The one-dimensional soft-Coulomb model of [He–He–H–He]³⁺

Four electrons on a continuous line repel by w(r) = 1/√(r² + 0.25), in atomic units. Fixed nuclei of charges 2, 2, 1 and 2 at x = −3, −1, 0.5 and 3 attract each with v(x) = −2/√((x + 3)² + 0.25) − 2/√((x + 1)² + 0.25) − 1/√((x − 0.5)² + 0.25) − 2/√((x − 3)² + 0.25). E is the lowest singlet, and E′ the lowest triplet. Nuclear repulsion is not included.

Bounds, including those on v, orbital energies and Onsager's cost, are rounded outwards (lower ones down, upper ones up). Gaps and the percentage recovered come from the printed numbers.

Cutting the line at ±8 with Neumann conditions can only lower E, and v ≥ −0.983 outside. With one, two, three or four electrons out there, their repulsion dropped and the rest bounded as below, the energy is at least −12.459 − 0.983 = −13.442, −8.983 − 2 × 0.983 = −10.949, −4.988 − 3 × 0.983 = −7.937 or −4 × 0.983 = −3.932. So a lower bound for |x| < 8 holds on the whole line, up to −13.442.

At the nuclei, v(−3) = −4 − 2/√4.25 − 1/√12.5 − 2/√36.25 = −5.585, v(−1) = −2/√4.25 − 4 − 1/√2.5 − 2/√16.25 = −6.099, v(0.5) = −2/√12.5 − 2/√2.5 − 2 − 2/√6.5 = −4.615 and v(3) = −2/√36.25 − 2/√16.25 − 1/√6.5 − 4 = −5.221. Inside the cuts, orbitals 1 to 6 have energies of at least −4.988, −4.321, −3.980, −3.575, −2.713, −2.211. Dropping w gives E ≥ −2 × 4.988 − 2 × 4.321 = −18.618.

Onsager: w is positive definite, so the four electrons with countercharges 0.9, 1.1, 0.6 and 0.9 at −3, −1, 0.5 and 3 have energy ≥ 0, self-terms included. In place of their repulsion, v becomes −1.1/√((x + 3)² + 0.25) − 0.9/√((x + 1)² + 0.25) − 0.4/√((x − 0.5)² + 0.25) − 1.1/√((x − 3)² + 0.25), at a cost of ½(4 + 0.9² + 1.1² + 0.6² + 0.9²)w(0) + 0.66w(1.5) + 0.99w(2) + 0.54w(2.5) + 0.54w(3.5) + 0.99w(4) + 0.81w(6) ≤ 8.833. The new levels inside the cuts give E ≥ −2 × 2.325 − 2 × 1.970 − 8.833 = −17.423, recovering 35% of w's effect (about 3.43).

A preliminary trial state gives E ≤ −15.17. Bazley's inequality w ≥ P[P(w + c)⁻¹P]⁻¹P − c holds for any projection P and shift c > 0. If P keeps the orbital products with energy under the cutoff −15.17 + 6c, all others stay at or above −15.17, and a finite matrix gives the bound. Projected singly, the pairs in the orbitals (1,1,2,2), even or odd under exchange, would trade means for harmonic means:
pair | number | ⟨w⟩ | 1/⟨1/(w + 0.2)⟩ − 0.2
(1,1) even | 1 | 1.196 | 0.985
(1,2) odd | 3 | 0.754 − 0.196 ≈ 0.558 | 0.499
(1,2) even | 1 | 0.754 + 0.196 ≈ 0.950 | 0.741
(2,2) even | 1 | 1.040 | 0.728
First order is about −18.618 + 1.196 + 3 × 0.558 + 0.950 + 1.040 ≈ −13.758. The cutoff −13.97 keeps 115 singlets and gives −15.234. The best trial state's main configurations in the first eight orbitals have these uncertified weights.
orbitals | energy | in that matrix's lowest state | in the best trial state
(1,1,2,3) | −2 × 4.988 − 4.321 − 3.980 = −18.277 | 0.8347 | 0.8205
(1,1,2,4) | −2 × 4.988 − 4.321 − 3.575 = −17.872 | 0.0468 | 0.0458
(1,2,3,4) | −4.988 − 4.321 − 3.980 − 3.575 = −16.864 | 0.0382 | 0.0449
(1,1,2,2) | −2 × 4.988 − 2 × 4.321 = −18.618 | 0.0202 | 0.0198
(1,1,3,5) | −2 × 4.988 − 3.980 − 2.713 = −16.669 | 0.0157 | 0.0169
(1,2,3,3) | −4.988 − 4.321 − 2 × 3.980 = −17.269 | 0.0137 | 0.0163
(1,1,3,6) | −2 × 4.988 − 3.980 − 2.211 = −16.167 | 0.0051 | 0.0057
all others | – | 0.0256 | 0.0301

Rayleigh–Ritz with walls at ±8 gives upper bounds, and gaps are relative to w's effect, 3.43.
c | cutoff | Neumann states | lower | upper | gap | time
0.2 | −13.97 | 115 | −15.234 | −15.180 | 1.6% | 70 ms
0.5 | −12.17 | 333 | −15.210 | −15.188 | 0.64% | 0.12 s
1 | −9.17 | 1294 | −15.1984 | −15.1911 | 0.21% | 0.84 s
So −15.1984 ≤ E ≤ −15.1911. The trial state has ⟨Σw⟩ ≈ 2.89 and largest natural occupations 1.962, 1.176, 0.823, 0.034, with 1.092, 1.393, 0.530 and 0.985 electrons nearest to x = −3, −1, 0.5 and 3.

The same method encloses the other state.
state | bound without w (inside the cuts) | main orbitals and weight | lower | upper | minus E
lowest triplet | −18.277 | (1,1,2,3), 85% | −15.198 | −15.184 | [−0.0069, 0.0144]

Moving the four nuclei gives:
spacings | nuclear repulsion | that plus E | E′ − E (≥ 0 by Lieb–Mattis)
1, 0.5, 1.5 | 12.1914 | [−8.018, −8.002] | [0.389, 0.422]
1.5, 1, 2 | 8.2719 | [−8.855, −8.837] | [0.042, 0.080]
2, 1.5, 2.5 | 6.21199 | [−8.9865, −8.9791] | [0, 0.0144]
2.5, 2, 3 | 4.9666 | [−9.006, −8.985] | [0, 0.021]
3.5, 3, 4 | 3.5424 | [−9.030, −8.987] | [0, 0.043]